Building a superpotential for a Song–Lin-type potential for charmonium, one function at a time

In the continuum in three dimensions, H = −0.625∇² + V(r), in GeV and GeV⁻¹, for two quarks of mass 1.6, with V(r) = −0.9/√r + 0.5√r. Bound the lowest level E with ℓ = 0 and with ℓ = 1 by factorizing H. Errors are relative to the kinetic energy.

Bounds are rounded outwards (lower ones down, upper ones up). Errors come from the printed numbers, unless stated otherwise.

For ℓ = 0 and any φ(r), let A = d/dr − 1/r + φ. On reduced radial functions H = 0.625A†A + L, where L = V + 0.625(φ′ + 2φ/r − φ²), so E ≥ inf L (Barta), as A†A ≥ 0. If the solution of Au = 0 has a finite norm and energy, it gives the upper bound ⟨L⟩. Maximizing inf L is a convex problem. Of 29 candidate terms, each step adds the one that does best and can be rounded and proved in interval arithmetic, with near ties going to the shorter formula. A few of the others, picked by rank, are compared with it, using unrounded and uncertified optima. The tables give each step's bounds, L at a few radii, and the time to round and prove the lower bound. Errors are measured from the middle of the node count's interval.

1. Alone, r^(1/4) leaves an error of 14%. Using a constant instead would make it 2.7 times as large, and using 1/(5 + r) instead would make it 4.1 times as large. With φ = 0.66r^(1/4), L = 0.928125/r^(3/4) − 0.9/√r + 0.22775√r ≥ 0.228, tightest at r ≈ 1.5. Here u = r exp(−0.528r^(5/4)).
2. Adding r e^(−0.2r) removes 88% of the error. That gain would be 96% as large with r/(25 + r²), 10% with 1/(2 + r) and under 1% with 1/r. With φ = 0.4r^(1/4) + 0.227r e^(−0.2r), L = 0.5625/r^(3/4) − 0.9/√r + 0.4√r + 0.425625e^(−0.2r) − 0.028375r e^(−0.2r) − 0.1135r^(5/4) e^(−0.2r) − 0.032205625r²e^(−0.4r) ≥ 0.2708, tightest at r ≈ 2.5. Here u = r exp(−0.32r^(5/4) + 5.675e^(−0.2r) + 1.135r e^(−0.2r)).
3. Adding r e^(−r²) removes 37% of the error. That gain would be 54% as large with r/√(0.25 + r²), 16% with 1/(1 + r) and under 1% with 1/r. With φ = 0.35r^(1/4) + 0.269r e^(−0.2r) + 0.032r e^(−r²), φ′ = 0.0875/r^(3/4) + 0.0538(5 − r)e^(−0.2r) + 0.032(1 − 2r²)e^(−r²) and L ≥ 0.273, tightest at r ≈ 1.1 and 2.8.
4. Adding r e^(−0.04r²) removes 40% of the error. That gain would be 29% as large with r/√(0.25 + r²). With φ = 0.33r^(1/4) + 0.4r e^(−0.2r) + 0.029r e^(−r²) − 0.088r e^(−0.04r²), φ′ = 0.0825/r^(3/4) + 0.08(5 − r)e^(−0.2r) + 0.029(1 − 2r²)e^(−r²) + 0.00352(2r² − 25)e^(−0.04r²) and L ≥ 0.2745, tightest at r ≈ 1.4 and 2.5.
5. Adding r e^(−4r²) removes 71% of the error. That gain would be 91% as large with r e^(−2r). With φ = 0.29r^(1/4) + 0.515r e^(−0.2r) + 0.0379r e^(−r²) − 0.15014r e^(−0.04r²) + 0.037r e^(−4r²), φ′ = 0.0725/r^(3/4) + 0.103(5 − r)e^(−0.2r) + 0.0379(1 − 2r²)e^(−r²) + 0.0060056(2r² − 25)e^(−0.04r²) + 0.037(1 − 8r²)e^(−4r²) and L ≥ 0.27608, tightest at r ≈ 0.63, 1.5 and 2.7.

A validated node count gives 0.276715246 < E < 0.276715247, with a kinetic energy near 0.349.
step | lower | error | upper | error | L(0.3) | L(0.94) | L(1.7) | L(2.8) | L(5) | time
1 | 0.228 | 14% | 0.2793 | 0.74% | 0.771 | 0.265 | 0.230 | 0.272 | 0.384 | 10 ms
2 | 0.2708 | 1.7% | 0.27691 | 0.056% | 0.3301 | 0.2727 | 0.2737 | 0.2719 | 0.3434 | 40 ms
3 | 0.273 | 1.1% | 0.27687 | 0.044% | 0.2881 | 0.2734 | 0.2761 | 0.2731 | 0.3385 | 70 ms
4 | 0.2745 | 0.63% | 0.276748 | 0.0094% | 0.2786 | 0.2773 | 0.2749 | 0.2749 | 0.3060 | 0.1 s
5 | 0.27608 | 0.18% | 0.27671592 | 0.00019% | 0.27649 | 0.27730 | 0.27634 | 0.27611 | 0.27698 | 0.2 s

Refitting without one term multiplies the final unrounded error by ∞ (r^(1/4)), 11 (r e^(−0.2r)), 6.4 (r e^(−r²)), 5.6 (r e^(−0.04r²)) and 3.4 (r e^(−4r²)). At step 5 the dual optimum (uncertified), the lowest-energy distribution that these terms can't rule out, puts probabilities 0.0141, 0.1388, 0.4646, 0.3652 and 0.0173 at r ≈ 0.266, 0.633, 1.45, 2.74 and 5.43. Its ⟨r⟩ ≈ 1.86 and ⟨V⟩ ≈ −0.0731 compare with the true 1.86 and −0.0721.

For ℓ = 1, L = V + 0.625(φ′ + 4φ/r − φ²).

1. Alone, r^(1/4) leaves an error of 9.7%. Using a constant instead would make it 2.2 times as large, and using 1/(10 + r) instead would make it 3.3 times as large. With φ = 0.57r^(1/4), L = 1.5140625/r^(3/4) − 0.9/√r + 0.2969375√r ≥ 0.658, tightest at r ≈ 2.9. Here u = r² exp(−0.456r^(5/4)).
2. Adding r e^(−0.1r) removes 94% of the error. That gain would be 98% as large with r/√(25 + r²). With φ = 0.3r^(1/4) + 0.154r e^(−0.1r), L = 0.796875/r^(3/4) − 0.9/√r + 0.44375√r + 0.48125e^(−0.1r) − 0.009625r e^(−0.1r) − 0.05775r^(5/4) e^(−0.1r) − 0.0148225r²e^(−0.2r) ≥ 0.6904, tightest at r ≈ 4.1. Here u = r² exp(−0.24r^(5/4) + 15.4e^(−0.1r) + 1.54r e^(−0.1r)).
3. Adding r e^(−0.25r²) removes 57% of the error. That gain would be 42% as large with r/√(25 + r²). With φ = 0.25r^(1/4) + 0.18025r e^(−0.1r) + 0.02r e^(−0.25r²), φ′ = 0.0625/r^(3/4) + 0.018025(10 − r)e^(−0.1r) + 0.01(2 − r²)e^(−0.25r²) and L ≥ 0.69153, tightest at r ≈ 2.3 and 4.8.

A validated node count gives 0.6923969 < E < 0.6923970, with a kinetic energy near 0.353.
step | lower | error | upper | error | L(0.8) | L(2) | L(3.1) | L(4.4) | L(7) | time
1 | 0.658 | 9.7% | 0.6950 | 0.74% | 1.049 | 0.684 | 0.660 | 0.692 | 0.797 | 10 ms
2 | 0.6904 | 0.57% | 0.692434 | 0.010% | 0.7214 | 0.6910 | 0.6915 | 0.6907 | 0.7189 | 30 ms
3 | 0.69153 | 0.25% | 0.692413 | 0.0045% | 0.69576 | 0.69168 | 0.69225 | 0.69178 | 0.7104 | 70 ms

At step 3 the dual optimum (uncertified), the lowest-energy distribution that these terms can't rule out, puts probabilities 0.032, 0.571 and 0.397 at r ≈ 1.20, 2.22 and 4.75. Its ⟨r⟩ ≈ 3.19 and ⟨V⟩ ≈ 0.340 compare with the true 3.17 and 0.340.

These factorizations alone put the excitation energy between 0.4148 and 0.4164.